How much charge puts BH⁵⁺'s 1sσ level at −12.5?

An electron in ℝ³ has H = −½Δ − λ(5/r_A + 1/r_B) in atomic units, with A and B fixed 0.8 apart. 1sσ is the lowest level with axial angular momentum 0. We enclose the coupling λ at which its energy is −12.5.

Bounds are rounded outwards (lower ones down, upper ones up), and the denominator ⟨P·WP⟩ is rounded down. Gaps come from the printed bounds.

Put ξ = (r_A+r_B)/0.8, η = (r_B−r_A)/0.8 and ψ = e^(−2ξ)P(ξ,η). Times 2r_Ar_B, the equation becomes LP = λWP, with W = 4.8ξ + 3.2η ≥ 1.6 and
LP = −(ξ²−1)(P_ξξ − 4P_ξ) − 2ξ(P_ξ − 2P) − (1−η²)(P_ηη − 4P) + 2ηP_η.
L is symmetric for the weight e^(−4ξ), under which ξ and η are independent, with ⟨ξ⟩ = 5/4, ⟨ξ²⟩ = 13/8, ⟨η²⟩ = 1/3, ⟨η⁴⟩ = 1/5, ⟨η⁶⟩ = 1/7, ⟨η⁸⟩ = 1/9, ⟨η¹⁰⟩ = 1/11 and ⟨η¹²⟩ = 1/13.

λ is the lowest eigenvalue of this problem, and Temple's bound needs a floor ρ under the second. The values of 1/λ are the eigenvalues of the attraction relative to −½Δ + 12.5. For one charge Z they are (1/5)Z times 1 (once), 1/2, 1/3, …, from hydrogen's levels at m = 0. By Weyl's inequality, the sum's second is at most A's second plus B's first. So 1/λ₂ ≤ (1)(1/2) + (1/5)(1), and ρ = 10/7 will do. Adding the two top ones already gives λ ≥ 5/6.

L acts as
L(1) = 4 + 4ξ − 4η²,
L(η) = 6η + 4ξη − 4η³,
L(η²) = −2 + 10η² + 4ξη² − 4η⁴,
L(η³) = −6η + 16η³ + 4ξη³ − 4η⁵,
L(η⁴) = −12η² + 24η⁴ + 4ξη⁴ − 4η⁶,
so P = 4 + 7η + 7η² + 5η³ + 2η⁴ has LP = 2 + 16ξ + 12η + 28ξη + 30η² + 28ξη² + 52η³ + 20ξη³ + 20η⁴ + 8ξη⁴ − 20η⁵ − 8η⁶ and WP = 19.2ξ + 12.8η + 33.6ξη + 22.4η² + 33.6ξη² + 22.4η³ + 24ξη³ + 16η⁴ + 9.6ξη⁴ + 6.4η⁵.
Then ⟨P·LP⟩/⟨P·WP⟩ ≈ 681.1455/716.0596, the mean, is between 0.95124 and 0.95125, so λ ≤ 0.95125. The residual f = LP − 0.95WP is
2 − 2.24ξ − 0.16η − 3.92ξη + 8.72η² − 3.92ξη² + 30.72η³ − 2.8ξη³ + 4.8η⁴ − 1.12ξη⁴ − 26.08η⁵ − 8η⁶.
Averaged over η, f² is about 44.906 − 68.432ξ + 26.975ξ², and its exact coefficients give ⟨f²⟩ ≤ 3.21. The variance is at most ⟨f²/W⟩/⟨P·WP⟩, and W ≥ 1.6 puts that under 3.21/(1.6×716.0596) ≤ 0.00281. Temple's bound, mean − variance/(ρ − mean), is λ ≥ 0.95124 − 0.00281/(10/7 − 0.95125) ≥ 0.9453.

Goerisch's device recovers what W ≥ 1.6 wastes: for any polynomial w, ⟨f²/W⟩ ≤ 2⟨fw⟩ − ⟨Ww²⟩ + ⟨(f−Ww)²⟩/1.6. From 2.01 at w = 0, the best w of degrees (0,1) in ξ and η gives 1.98 (λ ≥ 0.94544), (1,2) gives 1.15 (λ ≥ 0.94787), (1,4) gives 0.709 (λ ≥ 0.94916), (2,6) gives 0.400 (λ ≥ 0.95006) and (4,8) gives 0.396 (λ ≥ 0.95008).

At w = 0, dropping any term but the 4 from 4 + 7η + 7η² + 5η³ + 2η⁴ leaves only λ ≤ 1.07 without 7η, [0.22, 1.03] without 7η², [0.670, 0.977] without 5η³ and [0.906, 0.955] without 2η⁴.

Lehmann's method maximizes Temple's bound over all P of given degrees in ξ and η, still with ρ = 10/7. The small w has the same degrees as P, and the large w, which the gap refers to, one more in ξ and two more in η. Each row raises whichever degree turns out to help more.
degrees | λ ≥ (small w) | λ ≥ (large w) | λ ≤ | gap/λ | time
(0,0) | none | none | 1.278 | – | 1 ms
(0,1) | 0.439 | 0.821 | 1.030 | 22% | 2 ms
(0,2) | 0.873 | 0.923 | 0.963 | 4.2% | 3 ms
(0,3) | 0.9353 | 0.9455 | 0.9522 | 0.70% | 3 ms
(0,4) | 0.9468 | 0.9500 | 0.9513 | 0.14% | 5 ms
(0,5) | 0.94802 | 0.95048 | 0.95115 | 0.070% | 7 ms
(1,5) | 0.950752 | 0.950856 | 0.950904 | 0.0050% | 20 ms
(1,6) | 0.950811 | 0.950881 | 0.950902 | 0.0022% | 30 ms
(2,6) | 0.9508911 | 0.9508962 | 0.9508984 | 0.00023% | 70 ms

By scaling, charges 5 and 1 at the distance 0.8λ have the energy (−12.5)/λ². By the virial theorem, distance times energy falls as they part, so BH⁵⁺ at 0.8 has 1sσ below (−12.5)/0.950899 ≤ −13.14.